Two coupled potential curves

(a) A particle on the line with two internal states has H = −d²/dx² + [[V₁, C], [C, V₂]] (ħ²/2m = 1), with V₁ = x² + x, V₂ = x² − 4x and C = 5. Enclose its lowest energy E₀.
(b) As in (a), with V₁ = x² + 2x.

Bounds are rounded outwards (lower ones down, upper ones up). Gaps and percentages come from the rounded numbers as printed.

(a) Each channel obeys −d²/dx² ≥ W′ − W² with a W of its own. So with Uᵢ = Vᵢ + Wᵢ′ − Wᵢ², H ≥ E if U₁ > E and (U₁ − E)(U₂ − E) ≥ C² everywhere.

The uncoupled oscillators' W₁ = x + 1/2 and W₂ = x − 2 give the constants 3/4 and −3, so E₀ ≥ −9/8 − √((15/8)² + 25) = −9/8 − 5√73/8 > −6.466.

Take W₁ = W₂ = 2x/3 − 1, and E = −28/5. Then
  U₁ − E = 5x²/9 + 7x/3 + 79/15 = (5/9)(x + 21/10)² + 169/60
  U₂ − E = 5x²/9 − 8x/3 + 79/15
  (U₁ − E)(U₂ − E) − C² = 25x⁴/81 − 5x³/27 − 10x²/27 − 79x/45 + 616/225 = (25/81)(x² − 3x/10 − 3/2)² + (19/36)(x − 183/95)² + 121/1425
so E₀ ≥ −28/5 = −5.6.

Upper bound. Put exp(−a(x − bᵢ)²/2) in channel i, with overlap exp(−a(b₁ − b₂)²/4). For a = 5/6, b₁ = 1 and b₂ = 3/2, the channels' energies are 5/12 + 3/5 + 2 = 181/60 and 5/12 + 3/5 − 15/4 = −41/15, and their coupling is 5e^(−5/96). So E₀ ≤ 17/120 − √((23/8)² + 25e^(−5/48)) < −5.407.

So −5.600 ≤ E₀ ≤ −5.407, a gap of 23% of the height above the lower adiabatic curve's minimum (0.836). Numerically (uncertified) E₀ ≈ −5.4136. On the same scale the lower bounds −6.466 and −5.600 miss it by 126% and 22%, and the upper by 0.79%.

(b) The uncoupled oscillators' W₁ = x + 1 and W₂ = x − 2 give the constants 0 and −3, so E₀ ≥ −3/2 − √((3/2)² + 25) = −3/2 − √109/2 > −6.721.

Take W₁ = W₂ = 5x/8 − 3/4, and E = −11/2. Then
  U₁ − E = 39x²/64 + 47x/16 + 89/16 = (39/64)(x + 94/39)² + 631/312
  U₂ − E = 39x²/64 − 49x/16 + 89/16
  (U₁ − E)(U₂ − E) − C² = 1521x⁴/4096 − 39x³/512 − 1135x²/512 − 89x/128 + 1521/256 = (x − 2)²[(1521/4096)(x + 74/39)² + 369/3328] + (405/832)(x − 5/9)²
so E₀ ≥ −11/2 = −5.5.

Take W₁ = x/2 − 2/5 and W₂ = 5x/6 − 37/30, and E = −131/25. Then
  U₁ − E = 3x²/4 + 12x/5 + 279/50 = (3/4)(x + 8/5)² + 183/50
  U₂ − E = 11x²/36 − 35x/18 + 4097/900
  (U₁ − E)(U₂ − E) − C² = 11x⁴/48 − 29x³/40 + 181x²/400 + 113x/1500 + 2007/5000 = (11/48)(x² − 87x/55 − 2/5)² + (103/1650)(x − 1771/1030)² + 46397/257500
so E₀ ≥ −131/25 = −5.24.

For a = 5/6, b₁ = 1 and b₂ = 3/2, the channels' energies are 5/12 + 3/5 + 3 = 241/60 and 5/12 + 3/5 − 15/4 = −41/15, and their coupling is 5e^(−5/96). So E₀ ≤ 77/120 − √((27/8)² + 25e^(−5/48)) < −5.182.

So −5.240 ≤ E₀ ≤ −5.182, a gap of 7.4% of the height above the lower adiabatic curve's minimum (0.788). Numerically (uncertified) E₀ ≈ −5.1892. On the same scale the lower bounds −6.721, −5.500 and −5.240 miss it by 194%, 39% and 6.4%, and the upper by 0.91%.